Heat-bath dynamics of sequences of 4 letters with forbidden neighbours

Each site of an infinite chain holds one of a, b, c, d. There may be no string dd. A configuration's weight has a factor 2 for each b and 3 for each d. At rate 1 each site is redrawn given all the others. Bound the generator's gap Δ in equilibrium.

All bounds are rounded outwards (lower ones down, upper ones up). The percentage width comes from the printed bounds, as does the percentage after “at least”, which is rounded down.

Minus the generator is H = Σhᵢ, with projectors hᵢ = 1 − (conditional average over site i). In each context, with a dot for that site, the odds of a:b:c:d are
1:2:1:3 in a·a a·b a·c b·a b·b b·c c·a c·b c·c
1:2:1:0 in a·d b·d c·d d·a d·b d·c d·d
The moves connect all fillings of 2 or more sites, so only constants are invariant.

Path coupling gives Δ ≥ κ if a one-site difference between two copies always heals faster, by κ, than it spreads. The same update rule extends to forbidden configurations, so the copies may pass through those. The difference heals at rate 1, and spreads at the total variation by which it shifts a neighbour's law. When the site beyond is a, b, c, d, that is:
difference | either side | worst total
a/b | 0, 0, 0, 0 | 0
a/c | 0, 0, 0, 0 | 0
a/d | 3/7, 3/7, 3/7, 0 | 6/7
b/c | 0, 0, 0, 0 | 0
b/d | 3/7, 3/7, 3/7, 0 | 6/7
c/d | 3/7, 3/7, 3/7, 0 | 6/7
So κ = 1 − 6/7 = 1/7.

On 2 free sites (in parentheses) between fixed ones, the nonzero blocks of H are
a(15 fillings, from aa)a (and 8 more with this spectrum): eigenvalues 0, 4/7, 1 (×4), 10/7, 2 (×8)
a(12 fillings, from aa)d (and 5 more with this spectrum): eigenvalues 0, 1 (×5), 2 (×6)
d(aa,ab,ac,ba,bb,bc,ca,cb,cc)d: [[6,−2,−1,−2,0,0,−1,0,0], [−1,5,−1,0,−2,0,0,−1,0], [−1,−2,6,0,0,−2,0,0,−1], [−1,0,0,5,−2,−1,−1,0,0], [0,−1,0,−1,4,−1,0,−1,0], [0,0,−1,−1,−2,5,0,0,−1], [−1,0,0,−2,0,0,6,−2,−1], [0,−1,0,0,−2,0,−1,5,−1], [0,0,−1,0,0,−2,−1,−2,6]]/4, eigenvalues 0, 1 (×4), 2 (×4)

A short certificate, checked exactly, is M = {h₁,h₂} + ΣᵢΣ_P aᵢ(P) Pᵢ ≥ 0, where h = ΣP, with one projector P for each context:
context | a₁, a₂ | 1 − Σa
a·a, a·b, a·c, b·a, b·b, b·c, c·a, c·b, c·c | 3/7, 3/7 | 1/7
a·d, b·d, c·d, d·a, d·b, d·c, d·d | 1/2, 5/14 | 1/7
The anticommutators have total weight 1 at distance 1, as in H², and farther terms commute and have products ≥ 0. So the translates of M add up to at most H² − (1/7)H, and Δ ≥ 1/7.

The transfer matrix on a, b, c, d is [[1,2,1,3], [1,2,1,3], [1,2,1,3], [1,2,1,0]]. From (x + 2)x²(x − 6) = 0 its top eigenvalue is 6, with left vector (1, 2, 1, 2) and right (3, 3, 3, 2). So P(aa) = 1/32, P(ab) = 1/16, P(ac) = 1/32, P(ad) = 1/16, P(ba) = 1/16, P(bb) = 1/8, P(bc) = 1/16, P(bd) = 1/8, P(ca) = 1/32, P(cb) = 1/16, P(cc) = 1/32, P(cd) = 1/16, P(da) = 1/16, P(db) = 1/8, P(dc) = 1/16.

Upper bounds. A test function Σₓe^(ikx)uₓ gives Δ ≤ f/S, its Dirichlet form over its variance, per site. Below, [w] is 1 where the string w occurs and 0 elsewhere. For u = [d] at k = π, f sums probability × rate × |change|² over one direction of each move that contributes: (d→a) 1/4 × 1/7 × 1; (d→b) 1/4 × 2/7 × 1; (d→c) 1/4 × 1/7 × 1. S is the Fourier sum of the covariances at all distances. The best few distinct bounds from each length of string, with k the best multiple of π/2 or π/3 for each u:
u | mean | covariance at distance 0, 1, … | k | S | f | Δ ≤
[b] | 3/8 | 15/64, −1/64, 1/192 | π | 9/32 | 25/112 | 50/63
[d] | 1/4 | 3/16, −1/16, 1/48 | π | 3/8 | 1/7 | 8/21
[a] − [d] | −1/16 | 111/256, −25/256, 25/768 | π | 93/128 | 163/448 | 326/651
[b] − [d] | 1/8 | 39/64, −9/64, 3/64 | π | 33/32 | 57/112 | 38/77
[ad] | 1/16 | 15/256, −1/256, 1/768 | π | 9/128 | 37/448 | 74/63
[bd] | 1/8 | 7/64, −1/64, 1/192 | π | 5/32 | 15/112 | 6/7
Optimizing u on 2, 3, 4 sites (11, 42, 159 parameters, 0.1 s) gives Δ ≤ 8/21, 0.368, 0.368 at k = π.

Lower bounds. Let εₘ be the least nonzero level of m consecutive terms with the worst fixed boundary. Terms more than 1 apart commute, so their products are ≥ 0, and ‖h‖ ≤ 1. Squaring the block and adding its translates, as Knabe did, then gives Δ ≥ (mεₘ − 1)/(m − 1). Gosset and Mozgunov's weights j(m + 1 − j) on the terms give (25/21)(ε₄ − 1/5) at m = 4. More flexibly, a semidefinite program makes Σᵢⱼhᵢhⱼ/(m − |i − j|) − γΣhᵢ/m + Y⊗1 − 1⊗Y ≥ 0 on the block, where Y acts on the excited states of m − 1 terms, within each class of strings that they connect. Over all translates Y cancels and only distant products are missing, so H² ≥ γH and Δ ≥ γ.
m | largest matrix | εₘ ≥ | that boundary | Knabe | Gosset–Mozgunov | unknowns in Y | γ | seconds
2 | 15 | 4/7 | a…a | 1/7 | 1/7 | 75 | 0.142 | 0.09
3 | 57 | 0.4868 | a…a | 0.2302 | 0.259 | 1377 | 0.346 | 1
4 | 216 | 0.4487 | a…a | 0.264 | 0.296 | – | not run | 0.2

What mattered at m = 3. Each version of that inequality is limited by a worst block state (uncertified), whose products at distance 0, 1, … add up to about the best γ, in units of its energy. With Y = 0 it has 23.6, 52.8, 23.6% of its energy on successive terms (averaged over degenerate states), whereas Y forces equal shares.
version | % of its energy in the leading contexts | products by distance | γ
Y = 0 | b·b: 21.1, a·b: 12.5, b·a: 12.5, b·c: 12.5, the rest: 41.4 | 1.000, −0.776, 0.040 | 0.263
no products beyond distance 1 | b·b: 25.0, a·b: 12.5, b·a: 12.5, b·c: 12.5, the rest: 37.5 | 1.000, −0.857 | 0.142
full | b·b: 25.0, a·b: 12.5, b·a: 12.5, b·c: 12.5, the rest: 37.5 | 1.000, −0.678, 0.024 | 0.346

So 0.346 ≤ Δ ≤ 0.368, a width of 6.0% of the upper bound. The level ε₄ exceeds Δ by at least 21%.